Bounds on the spin states of a square of two-orbital ions with six electrons

The cluster has eight orbitals and six electrons, with model parameters in eV:
- ions A, C and D: orbitals a and b at ε = 0, with a raised by 0.3; U = 3, J = 0.7
- ion B: orbitals a and b at ε = 0, with a raised by 0.3; U = 3, J = 0.7
Each atom has Σ εᵢnᵢ + U Σ nᵢ↑nᵢ↓, plus Kanamori's (U − 5J/2)nᵢnⱼ − 2J Sᵢ·Sⱼ + J(c†ᵢ↑c†ᵢ↓cⱼ↓cⱼ↑ + h.c.) for each pair of its orbitals. The hopping −t Σσ (c†ᵢσ cⱼσ + h.c.) has t = 0.6 for A(a)–B(a), B(a)–C(a), C(a)–D(a) and A(a)–D(a).

E(S) is this finite model's lowest energy with total spin S, measured from 2.4 eV, the rounded minimum without hopping. Which spin is lowest, and how much of the Hilbert space does a proof need?

Bounds are rounded outwards (lower ones down, upper ones up, after a tiny safety margin that can shift even round values). Differences and percentages come from the printed numbers.

Write n(s) for an atom with n electrons and spin s. The atomic multiplets used below are
- A, C and D: 1(1/2) at 0; 2(1) at 1.2; 2(0) at 2.6; 3(1/2) at 6.1
- B: 1(1/2) at 0; 2(1) at 1.2; 2(0) at 2.6

Sort the states of spin S into classes by the multiplet on each atom, merging classes that differ by a symmetry of the bond pattern. If a state's parts have lengths xₖ, then ⟨H⟩ ≥ Σ fₖxₖ² − 2Σ τₖₗxₖxₗ, where fₖ is class k's atomic energy and τₖₗ, for l < k, is the norm of the hopping between two classes. So this comparison matrix's lowest eigenvalue bounds E(S) from below. H also conserves the parity of the electron count in each of {A(a), B(a), C(a), D(a)}, A(b), B(b), C(b) and D(b), so each parity sector can have its own matrix, and E(S) is at least the least of their bounds. Numerically a lowest state lies in (even, odd, odd, odd, odd) for S = 0 and 3. There the matrix has seven classes for S = 0 and two classes for S = 3.

class | A B C D | f | τ to earlier rows, S = 0 | τ to earlier rows, S = 3 | x² at the bound, S = 0 | true weight
1 | 2(1) 1(1/2) 2(1) 1(1/2) | 0 | – | – | 0.317 | 0.427
2 | 2(1) 2(1) 1(1/2) 1(1/2) | 0 | 1.47 to 1 | 1.20 to 1 | 0.443 | 0.483
3 | 2(1) 1(1/2) 2(0) 1(1/2) | 1.4 | 1.04 to 2 | no such state | 0.087 | <10⁻⁵
4 | 2(1) 2(0) 1(1/2) 1(1/2) | 1.4 | 0.849 to 1, 0.849 to 3 | no such state | 0.085 | 0.044
5 | 2(0) 1(1/2) 2(0) 1(1/2) | 2.8 | 1.04 to 4 | no such state | 0.006 | 0.003
6 | 2(0) 2(0) 1(1/2) 1(1/2) | 2.8 | 1.04 to 3, 0.849 to 5 | no such state | 0.012 | 0.0008
7 | 3(1/2) 1(1/2) 1(1/2) 1(1/2) | 3.7 | 1.41 to 2, 1.04 to 4, 0.735 to 6 | no such state | 0.050 | 0.042

With their entries unrounded, the matrices' lowest eigenvalues are at least −2.177 and −1.201. Next, keep all states below a cut in f. Alone they give an upper bound. Keeping their coupling to the rest, whose own block is replaced by floors from its comparison matrix, gives a lower bound. For S = 0 the cuts keep 48, 220 and 710 of 1176 states. The last row is a verified diagonalization, and the others took 17 s in all.

method | E(0) | E(1) | E(2) | E(3)
classes by charge alone | ≥ −3.156 | ≥ −3.035 | ≥ −2.611 | ≥ −1.350
classes by multiplet | ≥ −2.177 | ≥ −2.150 | ≥ −1.936 | ≥ −1.201
classes by multiplet and parity | ≥ −2.177 | ≥ −2.150 | ≥ −1.936 | ≥ −1.201
cut at 1 eV | [−2.134, −1.469] | [−2.144, −1.400] | [−1.675, −1.407] | [−1.201, −1.199]
cut at 3 eV | [−1.756, −1.538] | [−1.709, −1.492] | [−1.664, −1.464] | [−1.201, −1.199]
cut at 6 eV | [−1.756, −1.755] | [−1.709, −1.708] | [−1.664, −1.663] | [−1.201, −1.199]
all states | [−1.7555, −1.7554] | [−1.7087, −1.7086] | [−1.6635, −1.6634] | [−1.2001, −1.1999]

For S = 0 the multiplet bound in the sector shown misses the last row's upper end by 0.4216 eV, or 24% of |E(0)|, which measures the gain from hopping. Making the true state's couplings between classes all negative changes nothing, so the slack comes from its parts not attaining the norms and floors. The ground state is a singlet, and the triplet is 46.7 to 46.9 meV higher. Given its upper bound, the rows down to the cut at 3 eV already exclude the other spins shown.

With every hopping scaled, the bound by multiplet and parity and a numerical eigenvector give these brackets.

factor | E(0) | E(1) | E(2) | E(3) | width/|E(0)|
0.25 | [−0.423, −0.388] | [−0.406, −0.371] | [−0.390, −0.366] | [−0.30001, −0.29999] | 9.0%
0.5 | [−0.941, −0.813] | [−0.916, −0.783] | [−0.851, −0.765] | [−0.60001, −0.59999] | 16%
1.5 | [−3.558, −2.782] | [−3.597, −2.732] | [−3.167, −2.674] | [−1.80001, −1.79999] | 28%
2 | [−5.006, −3.864] | [−5.408, −3.815] | [−4.680, −3.757] | [−2.40001, −2.39999] | 30%